Bottom of the lowest band, from local energies, in a hexagonal lattice with plane group p3m1

A particle in the infinite continuum has H = −∇² + V, where

V = −0.8 C₁ + 0.8 C₂ + 0.3 C₃
C₁ = cos x + cos y + cos(x − y)
C₂ = sin x − sin y − sin(x − y)
C₃ = cos 2x + cos 2y + cos(2x − 2y)

The coordinates are the phases bᵢ·r of the cell's reciprocal basis, so ∇² = ∂x² + ∂x∂y + ∂y², with energies in units of ħ²b₁²/2m. Reciprocal vectors G = (h, j) have integer entries, and |G|² = h² + hj + j². Bound the least energy E₀, which is measured from V's mean.

Bounds are rounded outwards (lower ones down, upper ones up). Percentages come from the printed numbers.

Term by term V ≥ −(0.8×3 + 0.8×3 + 0.3×3) = −5.7, and subdividing the cell proves V ≥ v = −1.79. To improve on E₀ ≥ −1.79, write H = (∇ + ∇S)†·(∇ + ∇S) + ε, with S real and periodic. Here ε = V + ∇²S − |∇S|² is the local energy of exp(−S). The first term is nonnegative and annihilates exp(−S), so min ε ≤ E₀ ≤ max ε (Barta).

Build S from C₁, C₂ and C₃. Each symmetrized wave C below has −∇²C = tC, so its coefficient in ∇Cᵢ·∇Cⱼ is that in CᵢCⱼ times (tᵢ + tⱼ − t)/2.

wave | t | size at most
C₁ | 1 | 3
C₂ | 1 | 3
C₃ | 4 | 3
C₄ = cos(2x − y) + cos(x − 2y) + cos(x + y) | 3 | 3
C₅ = sin 2x − sin 2y − sin(2x − 2y) | 4 | 3
C₆ = cos(3x − 2y) + cos(3x − y) + cos(2x − 3y) + cos(2x + y) + cos(x − 3y) + cos(x + 2y) | 7 | 6
C₇ = sin(3x − 2y) − sin(3x − y) + sin(2x − 3y) − sin(2x + y) − sin(x − 3y) + sin(x + 2y) | 7 | 6
C₈ = cos 3x + cos 3y + cos(3x − 3y) | 9 | 3
C₉ = sin 3x − sin 3y − sin(3x − 3y) | 9 | 3
C₁₀ = cos(4x − 2y) + cos(2x − 4y) + cos(2x + 2y) | 12 | 3
C₁₁ = cos 4x + cos 4y + cos(4x − 4y) | 16 | 3

C₁² = 3/2 + C₁ + C₄ + (1/2) C₃, so |∇C₁|² = 3/2 + (1/2) C₁ − (1/2) C₄ − (1/2) C₃
C₁C₂ = −C₂ + (1/2) C₅, so ∇C₁·∇C₂ = −(1/2) C₂ − (1/2) C₅
C₁C₃ = (1/2) C₁ + C₄ + (1/2) C₆ + (1/2) C₈, so ∇C₁·∇C₃ = C₁ + C₄ − (1/2) C₆ − C₈
C₂² = 3/2 − C₁ + C₄ − (1/2) C₃, so |∇C₂|² = 3/2 − (1/2) C₁ − (1/2) C₄ + (1/2) C₃
C₂C₃ = −(1/2) C₂ + (1/2) C₇ + (1/2) C₉, so ∇C₂·∇C₃ = −C₂ − (1/2) C₇ − C₉
C₃² = 3/2 + C₃ + C₁₀ + (1/2) C₁₁, so |∇C₃|² = 6 + 2 C₃ − 2 C₁₀ − 2 C₁₁

For S = s₁C₁ + s₂C₂ + s₃C₃, ε has mean −1.5 s₁² − 1.5 s₂² − 6 s₃², and its terms include C₁ times −0.8 − s₁ − 0.5 s₁² − 2 s₁s₃ + 0.5 s₂², C₂ times 0.8 − s₂ + s₁s₂ + 2 s₂s₃ and C₃ times 0.3 − 4 s₃ + 0.5 s₁² − 0.5 s₂² − 2 s₃².

The coefficients −0.8, 0.8 and 0.075 would make ∇²S cancel V. Tuned for a term-by-term estimate, S = −0.092 C₁ + 0.74 C₂ + 0.007 C₃ gives
ε = −0.83439 − 0.437144 C₁ + 0.00228 C₂ + 0.002334 C₃ + 0.27932 C₄ − 0.06808 C₅ − 0.000644 C₆ + 0.00518 C₇ − 0.001288 C₈ + 0.01036 C₉ + 0.000098 C₁₀ + 0.000098 C₁₁.
The waves add up to at most 2.4380 in size, so E₀ ≥ −3.273, which is no better than v.

Tuned for the true minimum, S = −0.4 C₁ + 0.25 C₂ + 0.06 C₃ gives
ε = −0.35535 − 0.40075 C₁ + 0.48 C₂ + 0.10155 C₃ + 0.15925 C₄ − 0.1 C₅ − 0.024 C₆ + 0.015 C₇ − 0.048 C₈ + 0.03 C₉ + 0.0072 C₁₀ + 0.0072 C₁₁.
At (0, 0), ε ≈ −1.020, and subdivision proves −1.021 ≤ ε ≤ 1.94 everywhere.

Since min ε is concave in S, it can be maximized numerically, and then proved by subdivision. The listed waves join S in order of their terms' sizes in the last ε above. The shortfall is measured from the upper end of −0.90895 ≤ E₀ ≤ −0.90894, which Ritz's method and a Schur complement give in 501 fully symmetric functions (the ground state is positive, so it has that symmetry).

waves in S | rounded coefficients of C₁, C₂, C₃ | E₀ ≥ | relative shortfall | time
C₁, C₂ and C₃ | −0.40, 0.26, 0.061 | −1.019 | 12% | 33 ms
+ C₄, C₅ | −0.45, 0.33, 0.051 | −0.993 | 9.2% | 33 ms
+ C₆, C₇, C₈ | −0.52, 0.34, 0.063 | −0.944 | 3.9% | 0.1 s
+ C₉, C₁₀, C₁₁ | −0.54, 0.33, 0.080 | −0.926 | 1.9% | 0.2 s
+ 11 more from the previous row's ε | −0.59, 0.39, 0.081 | −0.9128 | 0.42% | 2.1 s
+ 22 more from the previous row's ε | −0.60, 0.40, 0.083 | −0.9102 | 0.14% | 4.1 s

Add one wave to C₁, C₂ and C₃ and optimize again, for six of the eight others. C₄ with a rounded coefficient of 0.010 gives E₀ ≥ −1.006 (removing 12% of the shortfall), C₅ with 0.0046 gives −1.014 (4.5%), C₆ with −0.0029 gives −1.011 (7.3%), C₇ with −0.0030 gives −1.014 (4.5%), C₈ with −0.0053 gives −0.963 (51%) and C₉ with 0.0021 gives −1.015 (3.6%).

Second-order perturbation theory gives −0.8²×(3/2)/1 − 0.8²×(3/2)/1 − 0.3²×(3/2)/4 ≈ −1.954, which is provably too low, by about 115% of |E₀|.